Boundary terms in a cluster bound for the extended Hubbard model of poly(2,5-cyclopentadienonylene azomethine)

An infinite chain of C6H3NO units is modelled by one π orbital on each of the sites A, B, C, D, E, G (carbon); F (carbonyl oxygen); L (imine nitrogen). Each cell's bonds, with the far end's cell offset in brackets, are of nine types:
  α: A–B, with t = 2.6
  β: C–D, with t = 2.6
  γ: E–F, with t = 2.6
  δ: G–L, with t = 2.6
  ζ: A–E, with t = 2.2
  θ: B–C, with t = 2.2
  ι: D–E, with t = 2.2
  ν: D–G, with t = 2.2
  ξ: L–A(1), with t = 2.2
Coordination numbers are 3 for A, D and E, 2 for B, C, G and L, and 1 for F.

  H = Σ_bonds [−t T_ij + V q_i q_j] + Σ_sites [(U/2) q_i² + ε q_i],

with T_ij = Σ_σ (c†_iσ c_jσ + h.c.) and q_i = n_i − 1. Here V = 2 and U = 8; ε = 0 on A, B, C, D, E and G; ε = −2.4 on F; ε = −1.2 on L. Energies are in eV. There is n = 1 electron per site, and e is the ground-state energy per site.

Take the clusters I = A0 B0 C0 D0 E0 F0 and II = C0 D0 G0 L0 A1 B1, with sites numbered 1 to 6 in that order. Sites are named by position, so B1 is site B of cell 1. Which equalities between the means of equivalent operators raise their lower bound on e most, starting from equal weights?

Bounds are rounded outwards (lower ones down, upper ones up). Gaps and percentages come from the printed numbers.

Averaging a ground state over the lattice's symmetries keeps its energy and gives equivalent terms equal means. So if a cluster operator h has the same total coefficient, for each type of term, as one cell of H − μ Σ q_i, then 8e = ⟨h⟩, which is at least the lowest level λ of h over all sectors of particle number and Sᶻ. Each bound has its own best μ, and a cluster's means refer to a mixture of the lowest states of h with the right density. Cluster I has the bonds α 12, β 34, γ 56, ζ 15, θ 23, ι 45. Cluster II has the bonds α 56, β 12, δ 34, ν 23, ξ 45. Equal weights on all their symmetric copies give
  h on I = −1.3(T_12 + T_34) − 2.6 T_56 − 2.2(T_15 + T_23 + T_45) + 2(q_1² + q_2² + q_3² + q_4²) + 4(q_5² + q_6²) + (q_1 q_2 + q_3 q_4) + 2(q_1 q_5 + q_2 q_3 + q_4 q_5 + q_5 q_6) − 2.4 q_6 − μ[(q_5 + q_6) + 0.5(q_1 + q_2 + q_3 + q_4)],
  h on II = −1.3(T_12 + T_56) − 2.6 T_34 − 2.2(T_23 + T_45) + 2(q_1² + q_2² + q_5² + q_6²) + 4(q_3² + q_4²) + (q_1 q_2 + q_5 q_6) + 2(q_2 q_3 + q_3 q_4 + q_4 q_5) − 1.2 q_4 − μ[(q_3 + q_4) + 0.5(q_1 + q_2 + q_5 + q_6)],
and, adding the two λ, e ≥ −2.2360 at μ ≈ −1.79. The largest sector has 400 states. Some of the means that should agree are (uncertified)
  q_1² in I 0.221, q_5² in II 0.344;
  q_2² in I 0.403, q_6² in II 0.210;
  q_3² in I 0.403, q_1² in II 0.210;
  q_4² in I 0.221, q_2² in II 0.345;
  T_12 in I 0.495, T_56 in II 1.322;
  q_1 q_2 in I −0.050, q_5 q_6 in II −0.169;
  T_34 in I 0.495, T_12 in II 1.321;
  q_3 q_4 in I −0.050, q_1 q_2 in II −0.168;
  q_3 in I 0.012, q_1 in II −0.007;
  q_4 in I −0.026, q_2 in II 0.039.

Upper bounds come from trial states. Uncorrelated sites, filled at random so as to minimize just the on-site terms, have energy 0. A Hartree–Fock state (local spins up to 0.27, hardly any net spin) gives e ≤ −1.6853. Matrix-product states of bond dimension 16, 40 and 100 give e ≤ −1.9057, −1.9331 and −1.9360. A gap is the distance from a lower bound to −1.9360, relative to the energy 1.9360 gained over the uncorrelated sites.

If operators O₁ and O₂ are equivalent in the lattice, a multiple of O₁ − O₂ may be added to h, and the best one forces ⟨O₁⟩ = ⟨O₂⟩. We write S_i for the spin at i and Y_ij = Σ_σ (c†_iσ c_jσ + h.c.)(n_i,−σ − n_j,−σ)². For the five types of operator whose means disagree most, among simple ones on up to three orbitals, imposing just the most violated relation gives
  Y_56 in II − Y_12 in I, with mean 0.869: e ≥ −2.2010;
  Y_12 in II − Y_34 in I, with mean 0.866: e ≥ −2.2010;
  T_56 in II − T_12 in I, with mean 0.827: e ≥ −2.2058;
  T_12 in II − T_34 in I, with mean 0.826: e ≥ −2.2058;
  S_1·S_2 in I − S_5·S_6 in II, with mean 0.331: e ≥ −2.2002.
Each step below makes such trials and keeps the best, reoptimizing all coefficients. An arrow is a translation, and ~ another symmetry.
step | O₁ | O₂ | their sites | ⟨O₁⟩, ⟨O₂⟩ before | both after | lower bound | its rise as a share of the starting gap
1 | S_1·S_2 in I | S_5·S_6 in II | A0 B0 → A1 B1 | −0.025, −0.356 | −0.196 | −2.2002 | 12%
2 | q_3² in I | q_1² in II | C0 → C0 | 0.371, 0.176 | 0.301 | −2.1841 | 5.4%
3 | T_12 in II | T_34 in I | C0 D0 → C0 D0 | 1.421, 0.721 | 1.343 | −2.1622 | 7.3%
4 | q_2² in II | q_4² in I | D0 → D0 | 0.392, 0.282 | 0.342 | −2.1549 | 2.4%
5 | q_2² in I | q_6² in II | B0 → B1 | 0.337, 0.230 | 0.298 | −2.1500 | 1.6%
6 | T_56 in II | T_12 in I | A1 B1 → A0 B0 | 1.435, 1.199 | 1.382 | −2.1405 | 3.2%
7 | q_1 in I | q_5 in II | A0 → A1 | 0.044, −0.067 | 0.0003 | −2.1382 | 0.8%
8 | q_5² in II | q_1² in I | A1 → A0 | 0.345, 0.316 | 0.333 | −2.1370 | 0.4%
9 | q_4 in I | q_2 in II | D0 → D0 | 0.088, 0.023 | 0.055 | −2.1361 | 0.3%
10 | q_3 in I | q_1 in II | C0 → C0 | −0.027, −0.083 | −0.034 | −2.1354 | 0.2%
11 | q_2 in I | q_6 in II | B0 → B1 | −0.001, −0.052 | −0.010 | −2.1343 | 0.4%
12 | S_1·S_2 in II | S_3·S_4 in I | C0 D0 → C0 D0 | −0.321, −0.336 | −0.327 | −2.1339 | 0.1%

At step 2 the largest mismatch, 0.449 between Y_12 in II and Y_34 in I, would have gained 0.0070, against 0.0161 for the one kept. Steps 1 and 12 bring in operators that h did not contain. Rounded to three decimals, the final certificate, at μ = −0.276, adds to h
  −0.34(S_1·S_2 in I − S_5·S_6 in II) + 1.78(q_3² in I − q_1² in II) + 0.499(T_12 in II − T_34 in I) + 0.625(q_2² in II − q_4² in I) + 1.738(q_2² in I − q_6² in II) + 0.448(T_56 in II − T_12 in I) + 0.635(q_1 in I − q_5 in II) + 0.739(q_5² in II − q_1² in I) + 0.496(q_4 in I − q_2 in II) + 0.441(q_3 in I − q_1 in II) + 0.331(q_2 in I − q_6 in II) + 0.384(S_1·S_2 in II − S_3·S_4 in I).
With 0, 1, 2, … electrons the lowest levels are about 27.55, 15.07, 5.65, −2.02, −7.21, −8.80, −9.538, −9.05, −7.35, −1.31, 6.40, 16.31, 28.76 on I; 23.84, 11.99, 3.19, −2.18, −5.91, −6.78, −7.533, −7.28, −6.92, −3.96, 0.60, 8.68, 19.85 on II. The proved minima give e ≥ [−9.5385 − 7.5332]/8 ≥ −2.1340. A separate certificate, not shown, has less rounded coefficients, and its own minima over all particle numbers give −2.1339.

Optimizing the weights of H's terms imposes 12 relations and gives −2.1349. Whole families, with P_ij = c†_i↑ c†_i↓ c_j↓ c_j↑ + h.c. and X_ij = Σ_σ (c†_iσ c_jσ + h.c.)(n_i,−σ − ½), add to that:
family | more relations | lower bound | share of that gap closed
+ S_i·S_j | 2 | −2.1339 | 0.5%
+ Y_ij | 2 | −2.1340 | 0.5%
+ X_ij | 4 | −2.1343 | 0.3%
+ q_i q_j² | 4 | −2.1345 | 0.2%
+ the families on up to two orbitals together | 16 | −2.1329 | 1.0%
The single families' largest mismatches at the optimized weights are S_1·S_2 in II −0.322 against S_3·S_4 in I −0.342; Y_34 in I 1.163 against Y_12 in II 1.142; X_43 in I 0.066 against X_21 in II 0.045; q_1 q_2² in II −0.030 against q_3 q_4² in I −0.039.
The families q_i² q_j² and P_ij, with four relations in all, gain next to nothing alone and have no row. The last row took 2 s from a warm start, and the twelve chosen relations reach 99.0% of its gain over their starting point.

The gap 0.1969 of the best bound splits among the terms of H by the difference of their uncertified means:
term | coefficient per site | mean in the bound | in the best trial state | part of the gap
q_i² on A | 0.5 | 0.3336 | 0.3245 | −0.005
q_i² on B | 0.5 | 0.3079 | 0.2966 | −0.006
q_i² on C | 0.5 | 0.3084 | 0.2977 | −0.005
q_i² on D | 0.5 | 0.3374 | 0.3266 | −0.005
q_i² on E | 0.5 | 0.3720 | 0.3374 | −0.017
q_i² on F | 0.5 | 0.2605 | 0.2834 | 0.011
q_i on F | −0.3 | 0.1065 | 0.1218 | −0.005
q_i² on G | 0.5 | 0.3395 | 0.3051 | −0.017
q_i² on L | 0.5 | 0.3374 | 0.3075 | −0.015
q_i on L | −0.15 | 0.0665 | 0.0796 | −0.002
T_ij on α bonds | −0.325 | 1.3499 | 1.4698 | −0.039
q_i q_j on α bonds | 0.25 | −0.1831 | −0.1965 | −0.003
T_ij on β bonds | −0.325 | 1.3420 | 1.4669 | −0.041
q_i q_j on β bonds | 0.25 | −0.1835 | −0.1974 | −0.003
T_ij on γ bonds | −0.325 | 1.4220 | 1.6077 | −0.060
q_i q_j on γ bonds | 0.25 | −0.1974 | −0.2459 | −0.012
T_ij on δ bonds | −0.325 | 1.2392 | 1.5260 | −0.093
q_i q_j on δ bonds | 0.25 | −0.1678 | −0.2152 | −0.012
T_ij on ζ bonds | −0.275 | 0.7514 | 0.5302 | 0.061
q_i q_j on ζ bonds | 0.25 | −0.0958 | −0.0530 | 0.011
T_ij on θ bonds | −0.275 | 0.9325 | 0.6731 | 0.071
q_i q_j on θ bonds | 0.25 | −0.1100 | −0.0694 | 0.010
T_ij on ι bonds | −0.275 | 0.7706 | 0.5354 | 0.065
q_i q_j on ι bonds | 0.25 | −0.1021 | −0.0575 | 0.011
T_ij on ν bonds | −0.275 | 1.1636 | 0.6947 | 0.129
q_i q_j on ν bonds | 0.25 | −0.1590 | −0.0744 | 0.021
T_ij on ξ bonds | −0.275 | 1.1514 | 0.6898 | 0.127
q_i q_j on ξ bonds | 0.25 | −0.1525 | −0.0712 | 0.020

Result: −2.1329 ≤ e ≤ −1.9360 eV, a gap of 10%. The lower bound comes from adding the families on up to two orbitals together, by a separate certificate that is not shown. The best mean-field energy found, −1.6853, is too high by 0.2507 to 0.4476.